Bottom of the lowest band, from local energies, in a hexagonal lattice with plane group p6

A particle in the infinite continuum has H = −∇² + V, where

V = −0.6 C₁ + 0.6 C₂
C₁ = cos 2x + cos 2y + cos(2x − 2y)
C₂ = cos(3x − y) + cos(2x − 3y) + cos(x + 2y)

The coordinates are the phases bᵢ·r of the cell's reciprocal basis, so ∇² = ∂x² + ∂x∂y + ∂y², with energies in units of ħ²b₁²/2m. Reciprocal vectors G = (h, j) have integer entries, and |G|² = h² + hj + j². Bound the least energy E₀, which is measured from V's mean.

Bounds are rounded outwards (lower ones down, upper ones up). Percentages come from the printed numbers.

Term by term V ≥ −(0.6×3 + 0.6×3) = −3.6, and subdividing the cell proves V ≥ v = −2.41. To improve on E₀ ≥ −2.41, write H = (∇ + ∇S)†·(∇ + ∇S) + ε, with S real and periodic. Here ε = V + ∇²S − |∇S|² is the local energy of exp(−S). The first term is nonnegative and annihilates exp(−S), so min ε ≤ E₀ ≤ max ε (Barta).

Build S from C₁ and C₂. Each symmetrized wave C below has −∇²C = tC, so its coefficient in ∇Cᵢ·∇Cⱼ is that in CᵢCⱼ times (tᵢ + tⱼ − t)/2.

wave | t | size at most
C₁ | 4 | 3
C₂ | 7 | 3
C₃ = cos x + cos y + cos(x − y) | 1 | 3
C₄ = cos(2x − y) + cos(x − 2y) + cos(x + y) | 3 | 3
C₅ = cos 3x + cos 3y + cos(3x − 3y) | 9 | 3
C₆ = cos(4x − 2y) + cos(2x − 4y) + cos(2x + 2y) | 12 | 3
C₇ = cos(4x − 3y) + cos(3x + y) + cos(x − 4y) | 13 | 3
C₈ = cos 4x + cos 4y + cos(4x − 4y) | 16 | 3
C₉ = cos(5x − 3y) + cos(3x + 2y) + cos(2x − 5y) | 19 | 3
C₁₀ = cos(5x − y) + cos(4x − 5y) + cos(x + 4y) | 21 | 3
C₁₁ = cos(5x − 4y) + cos(4x + y) + cos(x − 5y) | 21 | 3
C₁₂ = cos(6x − 2y) + cos(4x − 6y) + cos(2x + 4y) | 28 | 3

C₁² = 3/2 + C₁ + C₆ + (1/2) C₈, so |∇C₁|² = 6 + 2 C₁ − 2 C₆ − 2 C₈
C₁C₂ = (1/2) C₃ + (1/2) C₄ + (1/2) C₅ + (1/2) C₇ + (1/2) C₉ + (1/2) C₁₀, so ∇C₁·∇C₂ = (5/2) C₃ + 2 C₄ + (1/2) C₅ − (1/2) C₇ − 2 C₉ − (5/2) C₁₀
C₂² = 3/2 + C₂ + C₁₁ + (1/2) C₁₂, so |∇C₂|² = 21/2 + (7/2) C₂ − (7/2) C₁₁ − (7/2) C₁₂

For S = s₁C₁ + s₂C₂, ε has mean −6 s₁² − 10.5 s₂², and its terms include C₁ times −0.6 − 4 s₁ − 2 s₁² and C₂ times 0.6 − 7 s₂ − 3.5 s₂².

The coefficients −0.15 and 3/35 would make ∇²S cancel V. Tuned for a term-by-term estimate, S = −0.15 C₁ + 0.082 C₂ gives
ε = −0.205602 − 0.045 C₁ + 0.002466 C₂ + 0.0615 C₃ + 0.0492 C₄ + 0.0123 C₅ + 0.045 C₆ − 0.0123 C₇ + 0.045 C₈ − 0.0492 C₉ − 0.0615 C₁₀ + 0.023534 C₁₁ + 0.023534 C₁₂.
The waves add up to at most 1.2917 in size, so E₀ ≥ −1.498.

Tuned for the true minimum, S = −0.14 C₁ + 0.068 C₂ gives
ε = −0.166152 − 0.0792 C₁ + 0.107816 C₂ + 0.0476 C₃ + 0.03808 C₄ + 0.00952 C₅ + 0.0392 C₆ − 0.00952 C₇ + 0.0392 C₈ − 0.03808 C₉ − 0.0476 C₁₀ + 0.016184 C₁₁ + 0.016184 C₁₂.
Subdivision proves −0.533 ≤ ε ≤ 0.38 everywhere.

Since min ε is concave in S, it can be maximized numerically, and then proved by subdivision. The listed waves join S in order of their terms' sizes in the last ε above. The shortfall is measured from the upper end of −0.236528 ≤ E₀ ≤ −0.236527, which Ritz's method and a Schur complement give in 453 fully symmetric functions (the ground state is positive, so it has that symmetry).

waves in S | rounded coefficients of C₁, C₂ | E₀ ≥ | relative shortfall | time
C₁ and C₂ | −0.14, 0.067 | −0.530 | 124% | 36 ms
+ C₃, C₁₀ | −0.15, 0.069 | −0.479 | 103% | 44 ms
+ C₄, C₆, C₈ | −0.15, 0.071 | −0.350 | 48% | 74 ms
+ C₅, C₇, C₉, C₁₁, C₁₂ | −0.16, 0.078 | −0.286 | 21% | 0.2 s
+ 12 more from the previous row's ε | −0.16, 0.078 | −0.2445 | 3.4% | 0.8 s
+ 24 more from the previous row's ε | −0.16, 0.079 | −0.23732 | 0.34% | 2.8 s

Second-order perturbation theory gives −0.6²×(3/2)/4 − 0.6²×(3/2)/7 ≈ −0.2121, which is provably too high, by about 10% of |E₀|.

Scale V by λ, and compare the first row's bound and relative shortfall with those of the Schur complement on the 6 functions of least t, which lowers λV among the rest to a floor proved afresh for each λ. Barta's bounds use the unrounded coefficients.

λ | E₀ at most | floor of λV | rounded coefficients in S | Barta | Schur
0.25 | −0.01350625 | −0.601 | −0.038, 0.021 | −0.0365 (170%) | −0.01350697 (0.0053%)
1 | −0.236527 | −2.41 | −0.14, 0.067 | −0.530 (124%) | −0.2377 (0.50%)
4 | −3.84 | −9.61 | −0.35, 0.16 | −4.70 (22%) | −4.51 (17%)
16 | −26.33 | −38.5 | −0.77, 0.36 | −27.33 (3.8%) | −37.7 (43%)

Barta's bound is the higher only at λ = 16.